An infinite doubly bridged ribbon of CaI₂, with a cell of 8.2 bohr and model ions

The chain runs along x with period a = 8.2 bohr, and each cell holds Ca at (0, 0, 0) and I at ±(1/2, 3.95, 0), given as (x/a, y, z) with y and z in bohr. The atoms are clamped model ions, with Z = 2, r_c = 1.75 for Ca, and Z = 7, r_c = 1 for I. They repel as point charges, and attract an electron by −Z[erf(2r/r_c + 2) + erf(2r/r_c − 2)]/2r. Electrons, N = 16 per cell, move in all of three-dimensional space with kinetic energy p²/2 and repulsion 1/r (atomic units). Bound the ground-state energy per cell, e, in the limit of long periodic supercells.

Bounds are rounded outwards (lower ones down, upper ones up). Gaps and percentages come from the printed numbers.

From below. Replace the repulsion by erf(r/s)/r with s = 1.7, which is smaller and has a positive Fourier transform. Its energy then lies above its tangent at any reference charge (Onsager). Neutralize each ion by Gaussian clouds ∝ exp(−r²/w²), with the charges Ca 2 (w = 3.7); I 7 (w = 1.9). The electrons become independent, and a cloud of charge q adds q erf(r/√(w² + s²))/r to its ion's potential, which makes it short-ranged:

r | 0.5 | 1 | 2 | 3 | 5
Ca | 0.47 | 0.32 | −0.14 | −0.18 | −0.033
I | 2.0 | −0.55 | −0.93 | −0.22 | −0.0078

The constants per cell are −N/(s√π) = −5.310 for the electrons' self-energy, −17.799 for the clouds', and 0.743 from the leftover repulsions Σqq′ erfc(d/√(w² + w′² + s²))/d between sites at distance d. They come from these pairs, at unrounded d:

pair | d | number per cell | energy
Ca–I | 5.693 | 4 | 0.720
I–I | 7.900 | 1 | 0.003
Ca–Ca | 8.200 | 1 | 0.017
I–I | 8.200 | 2 | 0.003
others | – | – | 0.0002

Neumann walls can only lower the levels, so cut space at a centred tube of cross-section 19 × 11. Outside it the potential exceeds −0.027, so nothing there lies below the Fermi level, −0.217. Each screened ion's potential is negative from the walls on, so adding its mirror images lowers the potential inside and makes it periodic. Those bands are certified with 3432 cosine and plane waves, where a Schur complement for the others costs 0.013, and on 18 k-points, where concavity in k costs 0.0036. With both allowances they sum to at least −5.153, and the occupied ones, with all but the farthest waves' part of that complement, are:

band | parity | near k = 0 | sampled range | electrons | energy
1 | even in y, even in z | −0.581 | −0.581 to −0.576 | 2 | −1.157
2 | odd in y, even in z | −0.575 | −0.575 to −0.571 | 2 | −1.146
3 | even in y, even in z | −0.261 | −0.269 to −0.258 | 2 | −0.523
4 | odd in y, even in z | −0.228 | −0.261 to −0.228 | 2 | −0.487
5 | even in y, even in z | −0.228 | −0.255 to −0.228 | 2 | −0.491
6 | even in y, odd in z | −0.231 | −0.231 to −0.223 | 2 | −0.454
7 | odd in y, even in z | −0.223 | −0.227 to −0.223 | 2 | −0.450
8 | odd in y, odd in z | −0.223 | −0.223 to −0.217 | 2 | −0.441
The energies total −5.149. Concavity, the farthest waves and rounding take off another 0.004.

From above. Take Bloch orbitals that vanish on the walls (2978 waves, periodic parts frozen around each of 6 k-points). Confining the electric field to the tube can only raise its energy (Thomson), which bounds the electrostatics by an Ewald sum over mirror images, whose cores only repel. The freezing damps exchange at separation r by no more than a factor 1 − (r/27)², and what lies beyond is negative and dropped.

trial state | kinetic | ions and Hartree ≤ | exchange ≤ | e ≤ | time
unpolarized | 6.816 | −25.679 | −4.517 | −23.38 | 6 s

The lower bound depends on the clouds as follows, each with its own s. The sums list the three constants in the order above, and gaps are relative to the trial state's exchange energy.

clouds | s | constants + bands | e ≥ | gap to −23.38, over 4.517 | time
points (w = 0) | 2.6 | −3.472 − 22.134 + 0.019 − 4.907 | −30.50 | 158% | 5 s
Ca 2 (w = 3.7); I 7 (w = 1.9) | 1.7 | −5.310 − 17.799 + 0.743 − 5.153 | −27.52 | 92% | 4 s

At fixed clouds, s trades two losses, measured here in the best trial state: the dropped repulsion erfc(r/s)/r, mirror images included, and the energy of the density's fluctuations about its mean.

s | dropped repulsion | fluctuations | constants + bands | e ≥
0.77 | 0.416 | 7.57 | −11.723 − 20.208 + 0.575 − 1.099 | −32.46
1.2 | 0.999 | 3.75 | −7.523 − 19.209 + 0.636 − 2.292 | −28.39
1.7 | 1.95 | 2.00 | −5.310 − 17.799 + 0.743 − 5.153 | −27.52
2.1 | 2.86 | 1.31 | −4.299 − 16.613 + 0.861 − 7.938 | −27.99
2.5 | 3.84 | 0.913 | −3.611 − 15.454 + 1.011 − 10.846 | −28.90

The walls can also be moved in. The spreads are the electrons' uncertified rms y and z.

tube | potential outside ≥ | e ≥ (Neumann) | spread | e ≤ (Dirichlet) | spread
15 × 7 | −0.35 | −28.84 | some at the floor | −22.81 | 3.96, 1.27
17 × 9 | −0.094 | −27.59 | 4.07, 1.42 | −23.28 | 4.02, 1.39
19 × 11 | −0.027 | −27.52 | 4.05, 1.40 | −23.38 | 4.04, 1.45

So −27.52 ≤ e ≤ −23.38, a gap of 0.259 per electron. Per cell it is 92% of the trial exchange energy and 18% of the upper bound's size. Narrowing the tube to 15 × 7 costs 1.32 below and 0.57 above, and there the proved floor outside, which is not sharp, limits the Fermi level. At s = 1.7 the two losses make up 47.1% and 48.3% of the gap, and the band sum's allowances 0.4%, which leaves 4.2% for the rest.